From DQG towards DQG+T1+T2, one inequality at a time: the cyclopentadienyl anion (C₅H₅⁻) with C1–H1 at 1.9 Å, (8e, 7o)

The model geometry is planar D5h, with these bond lengths in Å: C1–C2, C1–C5, C2–C3, C3–C4, C4–C5 1.39; C1–H1, C2–H2, C3–H3, C4–H4, C5–H5 1.09. From there C1–H1 is set to 1.9 Å, the pieces moving rigidly. H is the Coulomb Hamiltonian of 8 electrons in the 7 natural orbitals of a ¹A₁ CASSCF/6-31G solution, with 14 inner orbitals (8 a₁, 6 b₂) kept full. This finite model is defined by its integrals in double precision, and its lower bounds say nothing about the continuum.

Orbitals (C2v labels; main atomic weights):
1 (b₁): π(C–C); C3/C4 2p 53%, C2/C5 2p 34%
2 (a₂): π(C2–C3, C4–C5); C2/C5 2p 72%, C3/C4 2p 27%
3 (b₁): π(C–C); C1 2p 47%, C3/C4 2p 38%
4 (a₁): σ(C1–H1); H1 1s 56%, C1 2p 33%
5 (a₁): σ*(C1–H1); H1 1s 42%, C1 2p 40%
6 (b₁): π*(C1–C2, C1–C5); C2/C5 2p 51%, C1 2p 40%
7 (a₂): π*(C–C); C3/C4 2p 72%, C2/C5 2p 27%

The determinant Φ with occupations |2222000⟩ lies at −191.9776 hartree. E is H's lowest singlet eigenvalue, in millihartree (mEh) from there, and −E will be called the correlation energy. Starting from the DQG lower bound, how much does each short violated inequality of type T1 or T2 buy?

Energy bounds are rounded outwards (lower ones down, upper ones up). The gaps and percentages that follow come from the printed numbers.

⟨H⟩ is linear in the one- and two-electron density matrices (the moments), so its minimum under conditions that every state obeys is a lower bound, here certified in interval arithmetic. The minimizing moments are called the optimum. With annihilators a, occupations n = a†a and their total N, ⟨B†B⟩ ≥ 0 for any linear combination B of monomials aa (D), a†a† (Q) or a†a (G). For aaa (T1) or a†aa (T2), the three-electron terms cancel in ⟨B†B + BB†⟩ ≥ 0. The moments are spin-invariant, and obey the sum rules ⟨X(N − 8)⟩ = ⟨XS_z⟩ = 0 for X = 1 or a†a.

Full CI (142 ¹A₁ functions) gives a state Ψ with the leading weights |2222000⟩ 0.869, |2220200⟩ 0.067, |2202020⟩ 0.0090, |2112011⟩ 0.0080, |1122011⟩ 0.0075, |2022002⟩ 0.0063 and occupations 1.975, 1.956, 1.945, 1.851, 0.150, 0.065, 0.058. Ψ proves E ≤ −99.216 and is numerically exact, so a lower bound's gap to that is its own slack. DQG gives E ≥ −112.67, a gap of 14% of the correlation energy, and DQG+T1+T2 gives E ≥ −99.608 (0.40%, in 1.3 s). Each step below finds a few monomials that expose a violation in the last optimum, imposes the condition on all their combinations (a small block of its matrix), and minimizes again. Progress is given as a share of the way from DQG to DQG+T1+T2. Moments are uncertified, and those of the DQG optimum include the occupations 1.963, 1.925, 1.922, 1.845, 0.196, 0.080, 0.069.

Step 1. The optimum violates T1 on orbitals 4 [σ(C1–H1)] and 5 [σ*(C1–H1)]. For B = a₅↓a₅↑a₄↑ (braces are anticommutators), {B†, B} = n₄↑n₅↑n₅↓ + (1−n₄↑)(1−n₅↑)(1−n₅↓) = 1 − n₄↑ − n₅↑ − n₅↓ + n₄↑n₅↑ + n₄↑n₅↓ + n₅↑n₅↓ has the rounded mean 0.000 in Ψ, but −0.008 in that optimum. Then E ≥ −112.07, up by 0.60, and 4.6% of the way.

Step 2. The optimum violates T1 on orbitals 1 [π(C–C)], 2 [π(C2–C3, C4–C5)], 3 [π(C–C)] and 7 [π*(C–C)]. Take B₁ = a₇↑a₂↑a₁↓ and B₂ = a₇↑a₃↓a₂↑.
rounded mean of | Ψ | after step 1
{B₁†, B₁} = n₁↓n₂↑n₇↑ + (1−n₁↓)(1−n₂↑)(1−n₇↑) = 1 − n₁↓ − n₂↑ − n₇↑ + n₁↓n₂↑ + n₁↓n₇↑ + n₂↑n₇↑ | 0.012 | 0.009
{B₂†, B₂} = n₂↑n₃↓n₇↑ + (1−n₂↑)(1−n₃↓)(1−n₇↑) | 0.010 | 0.005
{B₁†, B₂} = −[n₂↑n₇↑ − (1−n₂↑)(1−n₇↑)]a†₁↓a₃↓ = (1 − n₂↑ − n₇↑)a†₁↓a₃↓ | −0.008 | −0.012
In the last column the cross term's size exceeds the Cauchy–Schwarz limit √(0.009×0.005) = 0.007. For B = B₁ + B₂, ⟨B†B + BB†⟩ = 0.009 + 0.005 − 2×0.012 = −0.010, against 0.006 in Ψ. Then E ≥ −111.60, up by 0.47, and 8.2% of the way.

Step 3. The optimum violates T1 on orbitals 2 [π(C2–C3, C4–C5)], 3 [π(C–C)] and 6 [π*(C1–C2, C1–C5)]. Take B₁ = a₆↑a₃↓a₃↑ and B₂ = a₆↑a₂↓a₂↑.
rounded mean of | Ψ | after step 2
{B₁†, B₁} = n₃↑n₃↓n₆↑ + (1−n₃↑)(1−n₃↓)(1−n₆↑) = 1 − n₃↑ − n₃↓ − n₆↑ + n₃↑n₃↓ + n₃↑n₆↑ + n₃↓n₆↑ | 0.016 | 0.014
{B₂†, B₂} = n₂↑n₂↓n₆↑ + (1−n₂↑)(1−n₂↓)(1−n₆↑) | 0.024 | 0.009
{B₁†, B₂} = [n₆↑ + (1−n₆↑)]a†₃↑a†₃↓a₂↓a₂↑ = a†₃↑a†₃↓a₂↓a₂↑ | 0.013 | 0.017
In the last column the cross term's size exceeds the Cauchy–Schwarz limit √(0.014×0.009) = 0.011. For B = B₁ − B₂, ⟨B†B + BB†⟩ = 0.014 + 0.009 − 2×0.017 = −0.011, against 0.014 in Ψ. Then E ≥ −111.42, up by 0.18, and 9.6% of the way.

Step 4. The optimum violates T1 on orbitals 1, 3 [π(C–C)], 5 [σ*(C1–H1)] and 6 [π*(C1–C2, C1–C5)]. Take B₁ = a₆↑a₅↑a₁↓ and B₂ = a₆↑a₅↑a₃↓.
rounded mean of | Ψ | after step 3
{B₁†, B₁} = n₁↓n₅↑n₆↑ + (1−n₁↓)(1−n₅↑)(1−n₆↑) = 1 − n₁↓ − n₅↑ − n₆↑ + n₁↓n₅↑ + n₁↓n₆↑ + n₅↑n₆↑ | 0.010 | 0.014
{B₂†, B₂} = n₃↓n₅↑n₆↑ + (1−n₃↓)(1−n₅↑)(1−n₆↑) | 0.011 | 0.003
{B₁†, B₂} = [n₅↑n₆↑ − (1−n₅↑)(1−n₆↑)]a†₁↓a₃↓ = −(1 − n₅↑ − n₆↑)a†₁↓a₃↓ | −0.008 | −0.013
In the last column the cross term's size exceeds the Cauchy–Schwarz limit √(0.014×0.003) = 0.006. For B = B₁ + B₂, ⟨B†B + BB†⟩ = 0.014 + 0.003 − 2×0.013 = −0.009, against 0.005 in Ψ. Then E ≥ −111.32, up by 0.10, and 10% of the way.

Step 5. The optimum violates T1 on orbitals 3 [π(C–C)], 4 [σ(C1–H1)] and 5 [σ*(C1–H1)]. Take B₁ = a₄↑a₃↓a₃↑ and B₂ = a₅↓a₅↑a₄↑.
rounded mean of | Ψ | after step 4
{B₁†, B₁} = n₃↑n₃↓n₄↑ + (1−n₃↑)(1−n₃↓)(1−n₄↑) = 1 − n₃↑ − n₃↓ − n₄↑ + n₃↑n₃↓ + n₃↑n₄↑ + n₃↓n₄↑ | 0.894 | 0.895
{B₂†, B₂} = n₄↑n₅↑n₅↓ + (1−n₄↑)(1−n₅↑)(1−n₅↓) | 0.000 | 0.000
{B₁†, B₂} = [n₄↑ + (1−n₄↑)]a†₃↑a†₃↓a₅↓a₅↑ = a†₃↑a†₃↓a₅↓a₅↑ | −0.018 | −0.059
For B = B₁ + 10B₂, the last column gives ⟨B†B + BB†⟩ = 0.895 + 100×0.000 − 20×0.059 = −0.285, against 0.534 in Ψ. Then E ≥ −111.05, up by 0.27, and 12% of the way.

Step 6. The optimum violates T1 on orbitals 1 [π(C–C)], 2 [π(C2–C3, C4–C5)], 3 [π(C–C)], 6 [π*(C1–C2, C1–C5)] and 7 [π*(C–C)]. Take B₁ = a₆↑a₃↑a₁↑, B₂ = a₇↑a₃↑a₂↑ and B₃ = a₇↑a₂↑a₁↑.
rounded mean of | Ψ | after step 5
{B₁†, B₁} = n₁↑n₃↑n₆↑ + (1−n₁↑)(1−n₃↑)(1−n₆↑) = 1 − n₁↑ − n₃↑ − n₆↑ + n₁↑n₃↑ + n₁↑n₆↑ + n₃↑n₆↑ | 0.010 | 0.008
{B₂†, B₂} = n₂↑n₃↑n₇↑ + (1−n₂↑)(1−n₃↑)(1−n₇↑) | 0.007 | 0.007
{B₃†, B₃} = n₁↑n₂↑n₇↑ + (1−n₁↑)(1−n₂↑)(1−n₇↑) | 0.008 | 0.005
{B₁†, B₂} = [n₃↑ + (1−n₃↑)]a†₁↑a†₆↑a₇↑a₂↑ = a†₁↑a†₆↑a₇↑a₂↑ | −0.004 | −0.006
{B₁†, B₃} = [n₁↑ + (1−n₁↑)]a†₃↑a†₆↑a₇↑a₂↑ = a†₃↑a†₆↑a₇↑a₂↑ | −0.003 | −0.007
{B₂†, B₃} = −[n₂↑n₇↑ − (1−n₂↑)(1−n₇↑)]a†₃↑a₁↑ = (1 − n₂↑ − n₇↑)a†₃↑a₁↑ | −0.005 | −0.007
For B = B₁ + B₂ + B₃, the last column gives ⟨B†B + BB†⟩ = 0.008 + 0.007 + 0.005 − 2×0.006 − 2×0.007 − 2×0.007 = −0.020, against 0.001 in Ψ. Then E ≥ −110.23, up by 0.82, and 19% of the way.

Step 7. The optimum violates T1 on orbitals 1 [π(C–C)], 2 [π(C2–C3, C4–C5)], 3 [π(C–C)], 6 [π*(C1–C2, C1–C5)] and 7 [π*(C–C)]. Take B₁ = a₆↑a₂↑a₁↑, B₂ = a₇↑a₃↑a₁↑ and B₃ = a₆↑a₃↑a₂↑.
rounded mean of | Ψ | after step 6
{B₁†, B₁} = n₁↑n₂↑n₆↑ + (1−n₁↑)(1−n₂↑)(1−n₆↑) = 1 − n₁↑ − n₂↑ − n₆↑ + n₁↑n₂↑ + n₁↑n₆↑ + n₂↑n₆↑ | 0.0152 | 0.0111
{B₂†, B₂} = n₁↑n₃↑n₇↑ + (1−n₁↑)(1−n₃↑)(1−n₇↑) | 0.0096 | 0.0055
{B₃†, B₃} = n₂↑n₃↑n₆↑ + (1−n₂↑)(1−n₃↑)(1−n₆↑) | 0.0063 | 0.0043
{B₁†, B₂} = [n₁↑ + (1−n₁↑)]a†₂↑a†₆↑a₇↑a₃↑ = a†₂↑a†₆↑a₇↑a₃↑ | 0.0018 | 0.0045
{B₁†, B₃} = −[n₂↑n₆↑ − (1−n₂↑)(1−n₆↑)]a†₁↑a₃↑ = (1 − n₂↑ − n₆↑)a†₁↑a₃↑ | 0.0047 | 0.0066
{B₂†, B₃} = [n₃↑ + (1−n₃↑)]a†₁↑a†₇↑a₆↑a₂↑ = a†₁↑a†₇↑a₆↑a₂↑ | −0.0046 | −0.0058
For B = B₁ − B₂ − B₃, the last column gives ⟨B†B + BB†⟩ = 0.0111 + 0.0055 + 0.0043 − 2×0.0045 − 2×0.0066 − 2×0.0058 = −0.0129, against 0.0089 in Ψ. Then E ≥ −109.63, up by 0.60, and 23% of the way.

Step 8. The optimum violates T2 on orbitals 3 [π(C–C)], 4 [σ(C1–H1)], 5 [σ*(C1–H1)] and 6 [π*(C1–C2, C1–C5)]. Take B₁ = a†₄↓a₅↓a₃↑ and B₂ = a†₄↓a₆↓a₄↑.
rounded mean of | Ψ | after step 7
{B₁†, B₁} = n₃↑(1−n₄↓)n₅↓ + (1−n₃↑)n₄↓(1−n₅↓) = n₄↓ − n₃↑n₄↓ + n₃↑n₅↓ − n₄↓n₅↓ | 0.0910 | 0.0778
{B₂†, B₂} = n₄↑(1−n₄↓)n₆↓ + (1−n₄↑)n₄↓(1−n₆↓) | 0.0031 | 0.0021
{B₁†, B₂} = [(1−n₄↓) + n₄↓]a†₃↑a†₅↓a₆↓a₄↑ = a†₃↑a†₅↓a₆↓a₄↑ | 0.0131 | 0.0198
In the last column the cross term's size exceeds the Cauchy–Schwarz limit √(0.0778×0.0021) = 0.0128. For B = B₁ − 3B₂, ⟨B†B + BB†⟩ = 0.0778 + 9×0.0021 − 6×0.0198 = −0.0221, against 0.0403 in Ψ. Then E ≥ −109.50, up by 0.13, and 24% of the way.

Some later steps, taken in the same way:
step | type | the block's lowest eigenvalue | E ≥ | of the way | gap over −E
10 | T2 | −0.0020 | −109.48 | 24% | 10%
15 | T1 | −0.0030 | −109.28 | 26% | 10%
20 | T1 | −0.0054 | −108.91 | 29% | 9.8%
30 | T2 | −0.0013 | −108.32 | 33% | 9.2%
40 | T2 | −0.0011 | −108.00 | 36% | 8.9%

At step 10, withdrawing the block of step 1, 2, 3, 4, 5, 6, 7 or 8 would cost under 0.01, under 0.01, under 0.01, 0.04, 0.21, 1.28, 0.65 or 0.13 mEh. After step 40, the whole matrices still have an eigenvalue of −0.0086 in T1 and −0.012 in T2.